LiH³⁺ at a bond length of 15, lowest δ state: a moment bootstrap for the energy, and which identities to add

An electron moves around two fixed nuclei on the z axis: A, of charge 3, at z = −7.5, and B, of charge 1, at z = 7.5. Its distances are a from A and b from B. E is the lowest level with angular momentum 2 about the z axis. In atomic units, without the constant Coulomb energy between A and B,
  H = −∇²/2 + V, with V = −3/a − 1/b.
A large variational calculation gives E ≈ −0.565654 (computed), and the continuum for this symmetry starts at 0. The task is to prove a lower bound without a basis set.

Use the prolate spheroidal coordinates λ = (a + b)/15 and μ = (a − b)/15, and let p = λ² − μ², so that λ ≥ 1, −1 ≤ μ ≤ 1 and V = 4μ/(15p) − 8λ/(15p). The lowest state is unique and has no nodes beyond those that its symmetry forces, so it is χ times a function of λ and μ, where χ = (x + iy)². As ∇²χ = 0, ∇²(χf) = χΔf, where Δf = ∇²f + 2∇χ·∇f/χ. Then
  |∇λ|² = 4(λ² − 1)/(225p), |∇μ|² = 4(1 − μ²)/(225p), ∇λ·∇μ = 0, Δλ = 8λ/(75p), Δμ = −8μ/(75p).

Let ψ be the lowest state, ⟨X⟩ the mean of X with weight |ψ|², and g = ∇ ln(ψ/χ). For any function f, ⟨f(H − E)⟩ = 0, which after integrating by parts reads
  ⟨f|g|²/2 + f(V − E) − Δf/4⟩ = 0.
For any vector field Y, integrating by parts gives
  ⟨Y·g + div Y/2⟩ = 0,
where div includes the weight |χ|², so that div(h∇v) = ∇h·∇v + hΔv. Here Y and ∇f must stay bounded near the charges, have no jumps, and grow at most like a power, so that no boundary term is left. The bootstrap keeps a few of these identities, forgets that they come from a wave function, and allows any probability distribution of the configuration and of g that satisfies them. The bound is the lowest energy of any allowed distribution. An identity that this distribution already satisfies can't improve it alone. One that it violates may not either, if other distributions tie with it. To prove a bound, add the identities with multipliers, so that f and Y become sums. Completing the square in g gives
  ⟨f(V − E) − Δf/4 + div Y/2 − |Y|²/(2f)⟩ ≤ 0, provided that f ≥ 0.
So if the function in these brackets is nowhere negative with E₀ in place of E, then (E − E₀)⟨f⟩ ≥ 0, and E ≥ E₀. “Proved” means that this was verified rigorously for all configurations by Bernstein subdivision. Proved bounds are rounded down, and the gaps and their percentages come from the bounds and E as printed. Limits are for ε → 0⁺, and a vanishing probability can still add to a mean that is large there. The distributions are rounded, so they meet even the kept identities only to within about 3% of their terms.

Each round scans a list of 28 simple identities for single additions, taking each f with its matching Y. It also looks for groups, by adding all the identities up to some degree and, if they gain, dropping the least useful in turn. It sets aside additions that gain too little, are numerically doubtful, or would bring more than 6 new identities or 17 in all. Of the rest it keeps the one with the largest estimate of ln(old gap/new gap)/(n + 1), even if another has a better bound. Here n is the number of identities added, and the gap is to the computed E. Any other additions shown are picked afterwards, and only if their bounds are worse and don't nearly tie. The tests on the distributions also come afterwards, and play no part in the choice.

Start with (1) and (2):
  (1) f = 1: ⟨|g|²⟩/2 + 4⟨μ/p⟩/15 − 8⟨λ/p⟩/15 − E = 0.
  (2) Y = ∇λ: ⟨∇λ·g⟩ + 4⟨λ/p⟩/75 = 0.
With f = 1 and Y = 15∇λ, E ≥ −2 is proved, which leaves a gap of 1.4 to the computed E.
The allowed distribution with the lowest energy is about this one (computed), which no wave function has:
  probability 1 at λ = 1/ε + 1, μ = 0 (far away, in the midplane), with g = −15∇λ
  probability 10ε at λ = 1, μ = ε − 1 (at A), with g = −15∇λ

Round 1. Some of the candidate identities, tested on this distribution with E = −2:
  (3) Y = μ∇μ: ⟨μ∇μ·g⟩ + 2⟨1/p⟩/225 − 14⟨μ²/p⟩/225 = 0.
    Here the left side is 0 + 0.044 − 0.311 ≈ −0.267.
  (4) f = λ: ⟨λ|g|²⟩/2 − 2⟨λ/p⟩/75 − 8⟨λ²/p⟩/15 + 4⟨λμ/p⟩/15 − E⟨λ⟩ = 0.
    Here the left side tends to +∞.
  (5) Y = λ∇λ: ⟨λ∇λ·g⟩ + 14⟨λ²/p⟩/225 − 2⟨1/p⟩/225 = 0.
    Here the left side tends to −∞.
  (6) Y = ∇μ: ⟨∇μ·g⟩ − 4⟨μ/p⟩/75 = 0.
    Here the left side is 0 + 0.267 ≈ 0.267.
Adding identities to those kept so far would give (computed):
  (3): E ≥ −0.60
  (4) and (5): E ≥ −1.88
  (6): E ≥ −0.89
Keep (3). With f = 1 and Y = 7.9∇λ − 8.5μ∇μ, E ≥ −0.598 is proved, which leaves a gap of 0.032.
The allowed distribution with the lowest energy is about this one (computed), which no wave function has:
  probability 1 at λ = 1.209, μ = −0.82 (2.9 from A), with g = −7.9∇λ − 6.97∇μ

Round 2. Some of the candidate identities, tested on this distribution with E = −0.598:
  (7) Y = λ∇μ: ⟨λ∇μ·g⟩ − 4⟨λμ/p⟩/75 = 0.
    Here the left side is −0.0622 + 0.0670 ≈ 0.0048.
  (6) as above.
    Here the left side is −0.0514 + 0.0554 ≈ 0.0040.
  (8) f = μ: ⟨μ|g|²⟩/2 + 2⟨μ/p⟩/75 − 8⟨λμ/p⟩/15 + 4⟨μ²/p⟩/15 − E⟨μ⟩ = 0.
    Here the left side is −0.413 − 0.028 + 0.670 + 0.227 − 0.490 ≈ −0.034.
  (9) Y = μ∇λ: ⟨μ∇λ·g⟩ + 4⟨λμ/p⟩/75 = 0.
    Here the left side is 0.0674 − 0.0670 ≈ 0.0004.
  (4) as above.
    Here the left side is 0.609 − 0.041 − 0.988 − 0.335 + 0.723 ≈ −0.032.
  (5) as above.
    Here the left side is −0.099 + 0.115 − 0.011 ≈ 0.005.
Adding identities to those kept so far would give (computed):
  (7): E ≥ −0.587
  (6), (8) and (9): E ≥ −0.567
  (4) and (5): no gain (meaning under about 1% of what is left to gain)
  (6): E ≥ −0.575
Keep (6), (8) and (9). Leaving one of them out would give, for example (computed):
  (6) and (8) alone: E ≥ −0.575
  (6) and (9) alone: E ≥ −0.575
With f = 1 − 0.92μ and Y = (7.6 − 7μ)∇λ + (6.46 − 7.364μ)∇μ, E ≥ −0.5669 is proved, which leaves a gap of 0.0012.
The allowed distribution with the lowest energy is about this one (computed), which no wave function has:
  probability 0.939 at λ = 1.216, μ = −0.83 (2.9 from A), with g = −7.6∇λ − 7.13∇μ
  probability 0.061 at λ = 1.217, μ = −0.04 (8.8 from A), with g = −7.6∇λ − 6.51∇μ

Round 3. Some of the candidate identities, tested on this distribution with E = −0.5669:
  (5) as above.
    Here the left side is −0.097 + 0.113 − 0.011 ≈ 0.005.
  (10) f = μ²: ⟨μ²|g|²⟩/2 − 2⟨1/p⟩/225 + 14⟨μ²/p⟩/225 − 8⟨λμ²/p⟩/15 + 4⟨μ³/p⟩/15 − E⟨μ²⟩ = 0.
    Here the left side is 0.316 − 0.011 + 0.051 − 0.531 − 0.181 + 0.367 ≈ 0.011.
  (11) Y = μ²∇λ: ⟨μ²∇λ·g⟩ + 4⟨λμ²/p⟩/75 = 0.
    Here the left side is −0.0530 + 0.0531 ≈ 0.0001.
  (12) f = λ²: ⟨λ²|g|²⟩/2 + 2⟨1/p⟩/225 − 14⟨λ²/p⟩/225 − 8⟨λ³/p⟩/15 + 4⟨λ²μ/p⟩/15 − E⟨λ²⟩ = 0.
    Here the left side is 0.72 + 0.01 − 0.11 − 1.18 − 0.39 + 0.84 ≈ −0.11.
  (13) Y = μ²∇μ: ⟨μ²∇μ·g⟩ + 4⟨μ/p⟩/225 − 16⟨μ³/p⟩/225 = 0.
    Here the left side is −0.0323 − 0.0176 + 0.0483 ≈ −0.0016.
  (4) as above.
    Here the left side is 0.590 − 0.040 − 0.970 − 0.321 + 0.689 ≈ −0.052.
  (7) as above.
    Here the left side is −0.0628 + 0.0641 ≈ 0.0013.
  (14) f = λμ: ⟨λμ|g|²⟩/2 + 4⟨λμ²/p⟩/15 − 8⟨λ²μ/p⟩/15 − E⟨λμ⟩ = 0.
    Here the left side is −0.465 + 0.266 + 0.780 − 0.539 ≈ 0.042.
  (15) Y = λμ∇λ: ⟨λμ∇λ·g⟩ + 14⟨λ²μ/p⟩/225 − 2⟨μ/p⟩/225 = 0.
    Here the left side is 0.0777 − 0.0909 + 0.0088 ≈ −0.0044.
Adding identities to those kept so far would give (computed):
  (5), (10), (11), (12) and (13): E ≥ −0.56568
  (4) and (5): no gain
  (11): no gain
  (7): no gain
  (14) and (15): no gain
Keep (5), (10), (11), (12) and (13). Leaving one of them out would give, for example (computed):
  (5), (10), (11) and (12) alone: E ≥ −0.56602
  (5), (10), (12) and (13) alone: E ≥ −0.56603
With f = 1 − 0.5843μ + 0.0123λ² − 0.413μ² and Y = (7.28255 + 0.456λ − 4.47μ − 3.285μ²)∇λ + (6.7398 − 5.52491μ − 3.3μ²)∇μ, E ≥ −0.565686 is proved, which leaves a gap of 0.000032.
The allowed distribution with the lowest energy is about this one (computed), which no wave function has:
  probability 0.546 at λ = 1.17, μ = −0.8 (2.8 from A), with g = −7.61∇λ − 7.42∇μ
  probability 0.35 at λ = 1.43, μ = −0.8 (4.7 from A), with g = −7.66∇λ − 7.37∇μ
  probability 0.053 at λ = 1, μ = −0.46 (between A and B, 4.1 from A), with g = −7.62∇λ − 7.19∇μ
  probability 0.048 at λ = 1.13, μ = −1 (on the axis, 0.98 from A), with g = −7.57∇λ − 7.55∇μ
  probability 0.003 at λ = 2.3, μ = 0.6 (13 from B), with g = −7.89∇λ − 3.95∇μ

Round 4. Some of the candidate identities, tested on this distribution with E = −0.565686:
  (7) as above.
    Here the left side is −0.0653 + 0.0646 ≈ −0.0007.
  (4) as above.
    Here the left side is 0.632 − 0.040 − 0.974 − 0.323 + 0.709 ≈ 0.004.
  (15) as above.
    Here the left side is 0.0823 − 0.0920 + 0.0089 ≈ −0.0008.
Adding identities to those kept so far would give (computed):
  (7): E ≥ −0.5656807
  (4): E ≥ −0.5656810
  (15): E ≥ −0.5656764
Keep (15). With f = 1 − 0.61077μ + 0.0128λ² − 0.402μ² and Y = (7.3008 + 0.455λ − 4.63μ − 0.02λμ − 3.197μ²)∇λ + (6.738 − 5.6868μ − 3.2μ²)∇μ, E ≥ −0.565678 is proved, which leaves a gap of 0.000024.

Round 5. Some of the candidate identities:
  (16) Y = λ²∇μ: ⟨λ²∇μ·g⟩ − 4⟨λ²μ/p⟩/75 = 0.
Adding identities to those kept so far would give (computed):
  (16): E ≥ −0.5656752
  (7) and (16): E ≥ −0.5656696
  (7): no gain
  (4): no gain
Keep (7) and (16). With f = 1 − 0.55896μ + 0.0128λ² − 0.3627μ² and Y = (7.32382 + 0.355λ − 4.1μ − 0.14λμ − 2.763μ²)∇λ + (6.8757 − 0.4λ − 5.2425μ + 0.26λ² − 2.9μ²)∇μ, E ≥ −0.5656702 is proved, which leaves a gap of 0.000016.

Round 6. Some of the candidate identities:
  (17) Y = λμ∇μ: ⟨λμ∇μ·g⟩ + 2⟨λ/p⟩/225 − 14⟨λμ²/p⟩/225 = 0.
  (18) Y = λ²μ∇λ: ⟨λ²μ∇λ·g⟩ + 16⟨λ³μ/p⟩/225 − 4⟨λμ/p⟩/225 = 0.
  (19) Y = λ²∇λ: ⟨λ²∇λ·g⟩ + 16⟨λ³/p⟩/225 − 4⟨λ/p⟩/225 = 0.
Adding identities to those kept so far would give (computed):
  (4): E ≥ −0.5656693
  (17): E ≥ −0.5656694
  (18): E ≥ −0.5656673
  (19): E ≥ −0.5656690
Keep (18). With f = 1 − 0.55202μ + 0.0075λ² − 0.3589μ² and Y = (7.35513 + 0.2788λ − 4.0074μ − 0.226λμ − 2.73μ² + 0.05λ²μ)∇λ + (6.8231 − 0.3λ − 5.18037μ + 0.18λ² − 2.87μ²)∇μ, E ≥ −0.5656679 is proved, which leaves a gap of 0.000014.
One more round was tried, but did not end in a better proved bound.

With 15 identities, the gap is 0.00097% of the first one, and 0.0025% of the binding energy.